A ladder of bounds on the lowest ¹Σ⁺, ³Σ⁺ and ³Π levels of He₃H⁵⁺ (line, R = 1.25 bohr)

Two electrons move in the continuum around fixed nuclei: He(1), He(2), H and He(3) lie on a line in that order, with spacing R, where R = 1.25. In atomic units Ĥ = h₁ + h₂ + 1/r₁₂, with h = −∇²/2 − 2/r_He(1) − 2/r_He(2) − 1/r_H − 2/r_He(3). Energies omit the nuclear repulsion, 2·2/1.25 + 4/1.25 + 2/2.5 + 4/2.5 + 4/3.75 ≈ 9.867. The point group is C∞v, of whose rotations about the z axis only multiples of 45° are used to sort the states. In each of the sectors ¹Σ⁺ (totally symmetric), ³Σ⁺ and ³Π (transforming like x), the levels are E₀ ≤ E₁ ≤ …, with each multiplet counted once. Enclose E₀.

Bounds are rounded outwards (lower ones and ρ down, upper ones up). Percentage gaps come from the printed numbers.

The simplest bound unites the centres. With the hydrogen-like g_A = −∇²/2 − 7/r_A, h = (2/7)g_He(1) + (2/7)g_He(2) + (1/7)g_H + (2/7)g_He(3), so dropping the repulsion and filling each g's shells gives at least −49 for singlets (1s²) and −30.625 for triplets (1s 2s). The states of h below −1.2 are counted by the eigenvalues above 1 of its Birman–Schwinger kernel. Expanding that in 2024 Sturmians, with a bound on the rest, shows that eigenvalue number 27 is at most 0.973, so there are only 26: 10×σ + 5×π + 2×δ + φ. Gaussian orbitals |i⟩ approximate those, and 2×π + 2×σ more allow for correlation. Bounds on their residuals prove h ≥ Σ eᵢ|i⟩⟨i| − 1.2(1 − P), where P projects on all 32. These are the main ones used below, with their radius about the centre of charge, their mean inverse distance from each kind of centre (which shows where they sit) and their e:

orbital | √⟨r²⟩ | ⟨1/r_He(1)⟩ | ⟨1/r_He(2)⟩ | ⟨1/r_H⟩ | ⟨1/r_He(3)⟩ | e
1σ | 1.16 | 1.09 | 1.86 | 0.75 | 0.39 | −5.318
2σ | 1.73 | 0.72 | 0.61 | 1.04 | 1.31 | −4.380
3σ | 1.82 | 1.31 | 0.96 | 0.65 | 0.91 | −3.982
4σ | 1.73 | 0.60 | 0.92 | 1.12 | 0.96 | −2.923
1π | 1.7 | 0.58 | 0.78 | 0.63 | 0.41 | −2.846
2π | 2.2 | 0.49 | 0.52 | 0.59 | 0.56 | −2.283
3π | 2.8 | 0.46 | 0.49 | 0.46 | 0.43 | −1.743

¹Σ⁺ has 12·13/2 (σ⊗σ) + 7·8/2 (π⊗π) + 2·3/2 (δ⊗δ) + 1·2/2 (φ⊗φ) = 110 configurations. ³Σ⁺ has 12·11/2 (σ⊗σ) + 7·6/2 (π⊗π) + 2·1/2 (δ⊗δ) = 88 configurations. ³Π has 12·7 (σ⊗π) + 7·2 (π⊗δ) + 2·1 (δ⊗φ) = 100 configurations. Without repulsion a configuration has its bare energy, the sum of its e. A state with an electron outside P is only known to lie above −5.318 − 1.2 = −6.518, a ceiling on every bound from these orbitals. Bazley's projection restores part of the repulsion: by Cauchy–Schwarz, 1/r₁₂ is at least the operator that is (Q r₁₂ Q)⁻¹ on a set Q of configurations and 0 elsewhere, so that replacement lowers every level.

Alone in Q, a configuration is lifted by 1/⟨r₁₂⟩, which is less than its true ⟨1/r₁₂⟩, while the others stay at their bare energies. The lowest few are:

sector | configuration | bare | ⟨r₁₂⟩ | bare + 1/⟨r₁₂⟩ | ⟨1/r₁₂⟩
¹Σ⁺ | (1σ)² | −5.318 − 5.318 = −10.636 | 1.133 | −9.75 | 1.20
¹Σ⁺ | 1σ 2σ | −5.318 − 4.380 = −9.698 | 1.989 | −9.20 | 0.699
¹Σ⁺ | 1σ 3σ | −5.318 − 3.982 = −9.300 | 1.672 | −8.70 | 0.990
¹Σ⁺ | (2σ)² | −4.380 − 4.380 = −8.760 | 1.880 | −8.23 | 0.849
³Σ⁺ | 1σ 2σ | −5.318 − 4.380 = −9.698 | 2.319 | −9.27 | 0.504
³Σ⁺ | 1σ 3σ | −5.318 − 3.982 = −9.300 | 1.954 | −8.79 | 0.612
³Σ⁺ | 2σ 3σ | −4.380 − 3.982 = −8.362 | 2.993 | −8.03 | 0.403
³Σ⁺ | 1σ 4σ | −5.318 − 2.923 = −8.241 | 2.059 | −7.76 | 0.596
³Π | 1σ 1π | −5.318 − 2.846 = −8.164 | 1.847 | −7.62 | 0.638
³Π | 1σ 2π | −5.318 − 2.283 = −7.601 | 2.406 | −7.19 | 0.493
³Π | 2σ 1π | −4.380 − 2.846 = −7.226 | 2.376 | −6.81 | 0.491
³Π | 1σ 3π | −5.318 − 1.743 = −7.061 | 2.733 | −6.70 | 0.456

With Q made of all configurations of the lowest orbitals (50 s in all), each sector's first two levels are bounded as follows:

orbitals | size of Q in ¹Σ⁺ | E₀ ≥ | E₁ ≥ | size of Q in ³Σ⁺ | E₀ ≥ | E₁ ≥ | size of Q in ³Π | E₀ ≥ | E₁ ≥
1 | 1 | −9.754 | −9.698 | 0 | −9.698 | −9.300 | 0 | −8.164 | −7.601
2 | 3 | −9.746 | −9.300 | 1 | −9.300 | −9.267 | 0 | −8.164 | −7.601
3 | 6 | −9.719 | −9.182 | 3 | −9.254 | −8.749 | 0 | −8.164 | −7.601
4 | 10 | −9.699 | −9.164 | 6 | −9.245 | −8.730 | 0 | −8.164 | −7.601
8 | 13 | −9.692 | −9.162 | 7 | −9.244 | −8.730 | 8 | −7.613 | −7.170
12 | 25 | −9.683 | −9.158 | 16 | −9.242 | −8.726 | 14 | −7.607 | −7.168
18 | 47 | −9.674 | −9.156 | 34 | −9.241 | −8.718 | 36 | −7.593 | −7.160
26 | 74 | −9.672 | −9.155 | 56 | −9.241 | −8.715 | 62 | −7.592 | −7.150
29 | 91 | −9.662 | −9.153 | 71 | −9.240 | −8.707 | 80 | −7.586 | −7.150
32 | 110 | −9.643 | −9.149 | 88 | −9.239 | −8.706 | 100 | −7.580 | −7.142

For a normalized ψ of K symmetrized correlated Gaussians, λ = ⟨Ĥ⟩ is an upper bound and r = (Ĥ − λ)ψ is the residual. If λ < ρ ≤ E₁, then (Ĥ − E₀)(Ĥ − ρ) ≥ 0, which gives Temple's E₀ ≥ λ − ‖r‖²/(ρ − λ). Even with half its kinetic energy, h is certified to stay above −8.2. So with T the electrons' kinetic energy and any s > 0, Ĥ + c ≥ (T + s)/2 for c = 16.4 + s/2. Dividing the product by Ĥ + c discounts the residual's short wavelengths, and gives the weighted bound E₀ ≥ λ − μ(ρ + c)/(ρ − λ) for a certified μ ≥ 2⟨r|(T + s)⁻¹|r⟩. Both norms are rounded up far enough to cover the rounding of λ.

¹Σ⁺ has ρ = −9.149, s = 2 and c = 17.4:

K | λ | ‖r‖² | μ | Temple's bound | weighted bound | seconds
4 | −9.399 | 8.82 | 0.306 | −44.7 | −19.499 | 0.3
8 | −9.502 | 6.49 | 0.136 | −27.9 | −12.681 | 0.6
16 | −9.554 | 5.28 | 0.0706 | −22.6 | −10.993 | 1.1
32 | −9.579 | 3.21 | 0.0185 | −17.05 | −9.934 | 2.4
64 | −9.5861 | 1.69 | 0.00320 | −13.46 | −9.6466 | 6.0
128 | −9.58726 | 0.650 | 0.000355 | −11.08 | −9.59395 | 17
256 | −9.587381 | 0.257 | 3.49×10⁻⁵ | −10.174 | −9.588038 | 60

In the last row ρ − λ = 0.438381, so the weighted bound subtracts 3.49×10⁻⁵·8.251/0.438381 ≤ 0.000657.

³Σ⁺ has ρ = −8.706, s = 2 and c = 17.4:

K | λ | ‖r‖² | μ | Temple's bound | weighted bound | seconds
4 | −8.996 | 9.48 | 0.361 | −41.7 | −19.819 | 0.2
8 | −9.126 | 7.25 | 0.178 | −26.4 | −12.811 | 0.5
16 | −9.197 | 5.04 | 0.0741 | −19.5 | −10.510 | 1.0
32 | −9.224 | 2.98 | 0.0161 | −14.98 | −9.495 | 2.1
64 | −9.2305 | 1.45 | 0.00259 | −12.00 | −9.2735 | 5.6
128 | −9.23150 | 0.616 | 0.000290 | −10.41 | −9.23630 | 16
256 | −9.231601 | 0.239 | 2.57×10⁻⁵ | −9.687 | −9.232027 | 59

In the last row ρ − λ = 0.525601, so the weighted bound subtracts 2.57×10⁻⁵·8.694/0.525601 ≤ 0.000426.

³Π has ρ = −7.142, s = 5 and c = 18.9 (its Gaussians also reach ³Φ, which Bazley's bound puts above −6.518):

K | λ | ‖r‖² | μ | Temple's bound | weighted bound | seconds
4 | −7.427 | 4.80 | 0.140 | −24.3 | −13.203 | 0.3
8 | −7.515 | 3.44 | 0.0603 | −16.74 | −9.416 | 0.8
16 | −7.550 | 2.38 | 0.0246 | −13.39 | −8.259 | 1.7
32 | −7.562 | 1.53 | 0.00694 | −11.21 | −7.757 | 3.7
64 | −7.5655 | 0.735 | 0.00149 | −9.31 | −7.6069 | 9.6
128 | −7.56614 | 0.353 | 0.000284 | −8.399 | −7.57402 | 29
256 | −7.56624 | 0.164 | 5.21×10⁻⁵ | −7.953 | −7.56769 | 100

In the last row ρ − λ = 0.42424, so the weighted bound subtracts 5.21×10⁻⁵·11.758/0.42424 ≤ 0.00145.

Here are the lower bounds together. In brackets is each one's gap to the best upper bound, relative to the ionization energy (the ion's ground energy, from a separate trial function, less this level's upper bound: −5.316 + 9.587 = 4.271 for ¹Σ⁺, −5.316 + 9.231 = 3.915 for ³Σ⁺, −5.316 + 7.566 = 2.250 for ³Π).

method | ¹Σ⁺ | ³Σ⁺ | ³Π
united centres | −49 (923%) | −30.625 (546%) | −30.625 (1025%)
bare | −10.636 (25%) | −9.698 (12%) | −8.164 (27%)
Bazley, one configuration | −9.754 (3.9%) | −9.300 (1.7%) | −7.623 (2.5%)
Bazley, 32 orbitals | −9.643 (1.3%) | −9.239 (0.19%) | −7.580 (0.61%)
Temple | −10.174 (14%) | −9.687 (12%) | −7.953 (17%)
weighted | −9.588038 (0.015%) | −9.232027 (0.011%) | −7.56769 (0.064%)
E₀ ∈ | [−9.588038, −9.587381] | [−9.232027, −9.231601] | [−7.56769, −7.56624]

³Σ⁺ − ¹Σ⁺ is in [0.355354, 0.356437], and the first row whose bound on ³Σ⁺ proves that order is "Bazley, one configuration". ³Π − ¹Σ⁺ is in [2.019691, 2.021798], and the first row whose bound on ³Π proves that order is "bare". Adding at least 9.866 for the centres puts ¹Σ⁺ above 0.277, at least 4.277 above separated ground-state He⁺ + He⁺ + He²⁺ + H⁺ (−2 − 2 = −4). Adding at least 9.866 for the centres puts ³Σ⁺ above 0.633, at least 4.633 above separated ground-state He⁺ + He⁺ + He²⁺ + H⁺. The lowest triplet is ³Σ⁺, as the same methods give ³Π ≥ −7.56769, ³Δ ≥ −6.733 and at least −6.518 in every other sector. The last trial functions have these means, which are not bounds (Σ runs over the electrons, and equivalent centres are averaged):

state | kinetic energy | r₁₂ | 1/r₁₂ | Σ1/r_He(1) | Σ1/r_He(2) | Σ1/r_H | Σ1/r_He(3)
¹Σ⁺ | 3.592 | 1.52 | 0.887 | 2.150 | 3.145 | 1.587 | 0.945
³Σ⁺ | 3.990 | 2.62 | 0.431 | 1.668 | 2.286 | 1.729 | 2.008
³Π | 3.113 | 2.12 | 0.553 | 1.636 | 2.454 | 1.367 | 0.842